Quantum free energy of a crystal with the caesium chloride structure at T = 1/4

An infinite crystal has lattice vectors (2, 0, 0), (0, 2, 0) and (0, 0, 2), with A of mass 4 at (0, 0, 0) and B of mass 1 at (1, 1, 1). Each pair along a unit vector n has energy ½κ(n·(u − u′))² in its displacements, with κ = 3 at distance √3 and κ = 2 at distance 2. With ħ and Boltzmann's constant 1, bound W, the excess of the quantum over the classical free energy per mode.

Bounds are rounded outwards (lower ones down, upper ones up), and the gaps between them come from the printed numbers.

W is the mean of g = T ln(sinh y/y), y = 2√x, over the eigenvalues x = ω² of D, the matrix of force constants with each row divided by the mass of its site. As a sum of T ln(1 + x/ν²) over Matsubara frequencies ν, g(x) has derivatives of alternating sign. Since (a − b)² ≤ 2a² + 2b² for each spring, x is at most twice the highest ω² of one atom with the rest clamped, so x ≤ 24.

Site A has eight springs of 3 to mass 1 and six springs of 2 to mass 4, so its own block of D has eigenvalues 3, 3, 3 and it adds to tr D² 3×3² + 8×9/4 + 6×1/4 = 93/2.
Site B has eight springs of 3 to mass 4 and six springs of 2 to mass 1, so its own block of D has eigenvalues 12, 12, 12 and it adds to tr D² 3×12² + 8×9/4 + 6×4 = 474.

For k = 0, 1, …, the moments mₖ = ⟨xᵏ⟩ begin 1, 15/2, 347/4, 4665/4, 265995/16, 3915975/16, 117863133/32, 1802684585/32. The means of (24 − x)xᵏ begin 33/2, 373/4, 3663/4, 181845/16, 2467905/16, 70103667/32.

A Gauss, Radau or Lobatto rule replaces the spectrum by a few weighted nodes with the same moments up to order K, fixing none, one or both ends of x's range as nodes. The others are the roots of a polynomial that is orthogonal under the weight which vanishes at those ends. The rule integrates a Hermite interpolant of g, whose remainder has one sign, so rules with a node at 0 give lower bounds and the others upper bounds.
K = 1: Lobatto gives (11/16) g(0) + (5/16) g(24), so W ≥ 0.533.
   Gauss gives g(15/2), so W ≤ 0.771.
K = 2: Radau gives (122/347) g(0) + (225/347) g(347/30), so W ≥ 0.679.
   Radau gives 0.8993 g(373/66) + (122/1211) g(24) ≈ 0.563 + 0.172, so W ≤ 0.735.
K = 3: Lobatto gives 0.29185 g(0) + 0.66966 g(3663/373) + 0.038486 g(24) ≈ 0 + 0.6260 + 0.0656, so W ≥ 0.691.
   Gauss, from the roots of 488x² − 8250x + 19541, gives 0.5850 g(2.849) + 0.41499 g(14.057) ≈ 0.2142 + 0.4970, so W ≤ 0.712.
K = 4: Radau, from the roots of 78164x² − 1504830x + 5251365, gives 0.1420 g(0) + 0.504156 g(4.57853) + 0.3538105 g(14.67368) ≈ 0 + 0.268756 + 0.436242, so W ≥ 0.7049.
   Radau, from the roots of 410516x² − 6536574x + 14157909, gives 0.55081 g(2.5859) + 0.44123 g(13.337) + 0.0079570 g(24) ≈ 0.1863 + 0.5099 + 0.0136, so W ≤ 0.7098.
K = 5: Lobatto, from the roots of x² − 17.9709x + 54.6009, gives 0.1075 g(0) + 0.50045 g(3.8730) + 0.3885 g(14.10) + 0.003508 g(24) ≈ 0 + 0.23425 + 0.46626 + 0.00598, so W ≥ 0.7064.
   Gauss, from the roots of 5966936x³ − 162344220x² + 1203355260x − 1900742475, gives 0.47339 g(2.1579) + 0.28256 g(9.4829) + 0.24405 g(15.566) ≈ 0.1378 + 0.2577 + 0.3131, so W ≤ 0.7086.

Gaps are relative to the last row's midpoint, W ≈ 0.708, and some odd K are skipped.
K | W ≥ | W ≤ | gap/W
6 | 0.70805 | 0.70850 | 0.064%
7 | 0.70813 | 0.70834 | 0.030%
8 | 0.708222 | 0.708307 | 0.012%
10 | 0.708257 | 0.708269 | 0.0017%
12 | 0.7082629 | 0.7082653 | 0.00034%
These rules and 12 exact moments took 0.6 s. The Wigner–Kirkwood series begins 5/4 − 347/180 + 1244/189 − 5911/210 ≈ −22.24, with growing terms. Over a range of T, K = 8 gives:
T | W ≥ | W ≤
1 | 0.287477 | 0.287478
1/2 | 0.486971 | 0.486972
1/4 | 0.708222 | 0.708307
1/8 | 0.89826 | 0.89908
1/16 | 1.0354 | 1.0376

Doubling the mass of every B changes the moments to 1, 9/2, 107/4, 369/2, 22005/16, …, and K = 12 then gives 0.5028835 ≤ W′ ≤ 0.5028837. The reduced isotopic partition-function ratio r per B has ln r = 6(W − W′)/T, so 4.929100 ≤ ln r ≤ 4.929164, where Bigeleisen and Mayer's first-order formula gives 12.0.